Stretching zero-point energy of (E)-prop-1-en-1-ol

Consider the 9 bonds of (E)-prop-1-en-1-ol (SMILES C/C=C/O), with the dihedral C–C–O–H near 0°, leaving out all other motion: 1 is C–C (1.340 Å, a = 1.86 Å⁻¹); 2 is C–C (1.501 Å, a = 1.74 Å⁻¹); 3 is C–O (1.357 Å, a = 2.06 Å⁻¹); 4 is C–H (1.096 Å, a = 1.91 Å⁻¹); 5 is C–H (1.099 Å, a = 1.94 Å⁻¹); 6 and 7 are C–H (1.105 Å, a = 1.96 Å⁻¹); 8 is C–H (1.102 Å, a = 1.93 Å⁻¹); 9 is O–H (0.968 Å, a = 2.35 Å⁻¹). With Δrᵢ a bond's extension and aᵢ its Morse parameter, let xᵢ = aᵢΔrᵢ ∈ ℝ, pᵢ = −i∂/∂xᵢ and yᵢ = 1 − exp(−xᵢ). Wilson's kinetic matrix and B3LYP/def2-SVP force constants, rounded and without couplings under 0.4%, give symmetric matrices g and f. In cm⁻¹, H = p·gp + y·fy, with

p·gp = 9.72p₁² + 8.51p₂² + 10.4p₃² + 66.1p₄² + 68.2p₅² + 69.7(p₆² + p₇²) + 67.5p₈² + 98.2p₉² − 5.1p₁p₂ − 6.5p₁p₃ − 5.3p₁p₄ − 4.8p₁p₅ − 4.3p₂p₅ − 3.6(p₂p₆ + p₂p₇) − 3.4p₂p₈ − 3.9p₃p₄ − 3.3p₃p₉ − 3.1p₆p₇ − 3.2(p₆p₈ + p₇p₈),
y·fy = 70000y₁² + 41100y₂² + 40500y₃² + 38300y₄² + 35800y₅² + 33700(y₆² + y₇²) + 35700y₈² + 37000y₉² + 3200y₁y₂ + 7100y₁y₃ + 1000y₁y₄ + 1100y₁y₅ + 750y₂y₃ + 1200y₂y₅ + 1900(y₂y₆ + y₂y₇) + 930y₂y₈ + 2500y₃y₄ + 540y₃y₅ + 840y₃y₉ + 650y₆y₇ + 340(y₆y₈ + y₇y₈).

Bound its lowest eigenvalue E. All claims are about this model, not about experiment.

Bounds, including any figure marked "at least", are rounded outwards (lower ones down, upper ones up); within lower bounds, ε and d·η/2 are rounded up, and the bonds' energies down. The percentages below come from the printed numbers.

Uncoupled, each bond would be a Morse oscillator with energy √(gᵢᵢfᵢᵢ) − gᵢᵢ/4, in all 822.434 + 589.278 + 646.399 + 1574.585 + 1545.499 + 2·1515.184 + 1535.462 + 1881.598 = 11625.623. Since |2gᵢⱼpᵢpⱼ| ≤ ε(gᵢᵢpᵢ² + gⱼⱼpⱼ²) for ε = |gᵢⱼ|/√(gᵢᵢgⱼⱼ), and likewise for f, paying for the cross terms leaves the shares (0.196, 0.41, 0.549, 0.82, 0.816, 0.879, 0.879, 0.881, 0.948) of the gᵢᵢ and (0.882, 0.879, 0.872, 0.958, 0.965, 0.959, 0.959, 0.977, 0.989) of the fᵢᵢ. So E ≥ 342.48 + 354.16 + 447.61 + 1396.67 + 1372.65 + 2·1391.81 + 1425.32 + 1822.41 = 9944.92, and with one quantum in bond 1 the next level is at least 10627.03.

Completing a square with any vector field F(x) gives p·gp ≥ div F − F·g⁻¹F. Take F = N(y − η) for a matrix N with diagonal d, so that div F = Σdᵢ(1 − yᵢ), and put η = f⁻¹d/2. What remains is a quadratic form, and

E ≥ tr N − d·η/2 whenever f − Nᵀg⁻¹N ⪰ 0.

For N = diag(474.3, 361.1, 464.5, 1475.5, 1440.5, 1466.1, 1466.1, 1478.5, 1874.1) that matrix has the pivots 40500, 22900, 15500, 3400, 3020, 2320, 1970, 850, 1.45, and E ≥ 10500.7 − 100.82. The choice N = √(gf) makes the matrix vanish. Its trace is half the sum of the harmonic frequencies 1031.2, 1232.6, 1726.0, 3022.3, 3084.1, 3124.9, 3128.2, 3185.4, 3812.2, which before their rounding is at least 11673.51. It has d = (799.26, 574.33, 629.44, 1588.96, 1560.74, 1531.65, 1531.65, 1551.59, 1905.91) and η = (0.00496, 0.00515, 0.00625, 0.0205, 0.0216, 0.0223, 0.0223, 0.0215, 0.0257), whose unrounded values give d·η/2 ≤ 113.75.

From above, take the product of exp(−bᵢ(1 − mᵢ)xᵢ + bᵢyᵢ), with b = (84.86, 69.5, 62.4, 24.07, 22.91, 21.99, 21.99, 23, 19.41) and means ⟨y⟩ = m = (0.00513, 0.00535, 0.00647, 0.0205, 0.0216, 0.0223, 0.0223, 0.0215, 0.0257). Its energy is 5757.01 (kinetic) + 5756.94 (variances) + 114.44 (m·fm). Ritz's method multiplies it by polynomials in y. Each distance below is to the best opposite bound, 11559.76 or 11559.99, relative to the anharmonic correction 113.75.

method | bound | distance | time
N diagonal | ≥ 10399.88 | 1020% | 30 ms
N on bonds that meet (35 entries) | ≥ 11541.8 | 16% | 70 ms
N full (81 entries) | ≥ 11559.76 | 0.20% | 50 ms
degree 0 (1 function) | ≤ 11628.4 | 60% | 50 ms
degree 2 (55 functions) | ≤ 11563.5 | 3.3% | 60 ms
degree 4 (715 functions) | ≤ 11560.17 | 0.36% | 100 ms
degree 6 (5005 functions) | ≤ 11559.99 | 0.20% | 500 ms

Temple's inequality cannot start, since 10627.03 is 933 below the trial energy. So 11559.76 ≤ E ≤ 11559.99 for (E)-prop-1-en-1-ol, and the uncoupled value is too high by at least 65.

Forcing some entries of N to zero, and maximizing its trace again, shows what the 5 kinds of pair with the largest |NᵢⱼNⱼᵢ| are worth; the loss is the fall in the lower bound. Couplings are relative to the geometric mean of the diagonal, and the correlation of the y's is the Ritz state's.

pairs | bonds | in g | in f | correlation | loss
(1,3) | C–C, C–O | −0.323 | 0.067 | −0.201 | 190
(1,2) | C–C, C–C | −0.280 | 0.030 | −0.161 | 180
(1,4) | C–C, C–H | −0.105 | 0.010 | −0.054 | 93
(1,5) | C–C, C–H | −0.093 | 0.011 | −0.050 | 75
(2,5) | C–C, C–H | −0.089 | 0.016 | −0.049 | 68

For other masses, recalculate the full N, and the Ritz value at degree 6 with b and m adapted to the new g. A deuteron on bond 4 makes g₄₄ = 35.61 and 11139.57 ≤ E ≤ 11139.83. A deuteron on bond 5 makes g₅₅ = 36.75 and 11147.94 ≤ E ≤ 11148.19. A deuteron on bond 6 makes g₆₆ = 37.6 and 11159.25 ≤ E ≤ 11159.49. A deuteron on bond 8 makes g₈₈ = 36.37 and 11153.33 ≤ E ≤ 11153.56. A deuteron on bond 9 makes g₉₉ = 52.05 and 11052.29 ≤ E ≤ 11052.52. In this model deuterium therefore prefers bond 9 (O–H), by at least 87 cm⁻¹.

Gaps and ratios use the printed bounds unless stated. Intermediate decimals and uncertified values are each rounded from full precision. The final lower bound is that of the full N, kept to eight decimals.